Shooting with a truncated series for a linear-plus-quartic potential on the line

A particle on the line has H = −d²/dx² + V with V = x⁴ + 4|x| (ħ²/2m = 1). E₀ is its lowest energy among odd states. Enclose E₀ with a few terms of a Taylor series.

Writing ψ = xf(|x|) makes f a radial function in 3 dimensions, with ∇²f = f″ + 2f′/x and weight x². Below, x stands for |x|.

Solve (H − E)Pφ = 0 by a series P = Σcₙxⁿ with c₀ = 1, and cut it off, leaving (H − E)Pφ = Rφ. If P > 0 and R ≥ 0, Barta's inequality gives E₀ ≥ E. If R ≤ 0 up to a first zero of P, then Pφ cut off there is a trial state, and E₀ ≤ E.

With E = 6 and φ = e^(−3x/2), n(n + 1)cₙ = 3ncₙ₋₁ − (33/4)cₙ₋₂ + 4cₙ₋₃ + cₙ₋₆. So c₁ = 3/2, c₂ = (9 − 33/4)/6 = 1/8, c₃ = (9/8 − 99/8 + 4)/12 = −29/48, c₄ = (−29/4 − 33/32 + 6)/20 = −73/640 and c₅ = (−219/128 + 319/64 + 1/2)/30 = 161/1280. Stopping there,
  P = 161x⁵/1280 − 73x⁴/640 − 29x³/48 + x²/8 + 3x/2 + 1 = (x − 2)²(161x³/1280 + 249x²/640 + 431x/960 + 1/4) + 11x²/96 + 169x/240 > 0
  R = 161x⁹/1280 − 73x⁸/640 − 29x⁷/48 + 201x⁶/320 + 31x⁵/5120 + 2747x⁴/1536 = x⁴(x − 2)²(161x³/1280 + 249x²/640 + 27563x/61440 + 2747/6144) + 7x⁷/20480 + 4293x⁶/10240 ≥ 0
so E₀ ≥ 6.

With E = 9 and φ = e^(−2x), n(n + 1)cₙ = 4ncₙ₋₁ − 13cₙ₋₂ + 4cₙ₋₃ + cₙ₋₆. So c₁ = 4/2 = 2, c₂ = (16 − 13)/6 = 1/2 and c₃ = (6 − 26 + 4)/12 = −4/3. Stopping there,
  P(2) = 1 + 4 + 2 − 32/3 < 0
  −R = 4x⁷/3 − x⁶/2 − 2x⁵ + 13x⁴/3 − 58x³/3 + 119x²/6 = x³(x − 3/2)²(4x²/3 + 7x/2 + 11/2) + (311/24)x²(x − 761/622)² + 4341x²/9952 ≥ 0 up to x = 2
so E₀ ≤ 9.

With E = 8 and φ = e^(−5x/2), n(n + 1)cₙ = 5ncₙ₋₁ − (57/4)cₙ₋₂ + 4cₙ₋₃ + cₙ₋₆. So c₁ = 5/2, c₂ = (25 − 57/4)/6 = 43/24, c₃ = (215/8 − 285/8 + 4)/12 = −19/48 and c₄ = (−95/12 − 817/32 + 10)/20 = −2251/1920. Stopping there,
  P(2) = 1 + 5 + 43/6 − 19/6 − 2251/120 < 0
  −R = 2251x⁸/1920 + 19x⁷/48 − 43x⁶/24 + 1051x⁵/480 − 123827x⁴/7680 + 6337x³/384 = x³(x − 4/3)²(2251x³/1920 + 317x²/90 + 331x/60 + 111961/12960) + 2x³(x − 3/4)² + 66269x⁴/622080 + 9071x³/466560 ≥ 0 up to x = 2
so E₀ ≤ 8.

So 6.00 ≤ E₀ ≤ 8.00, a gap of 28% of the height above the bottom of the well. Numerically (uncertified) E₀ ≈ 7.108. On the same scale the lower bound misses it by 16%, and the upper bounds 9.00 and 8.00 by 27% and 13%.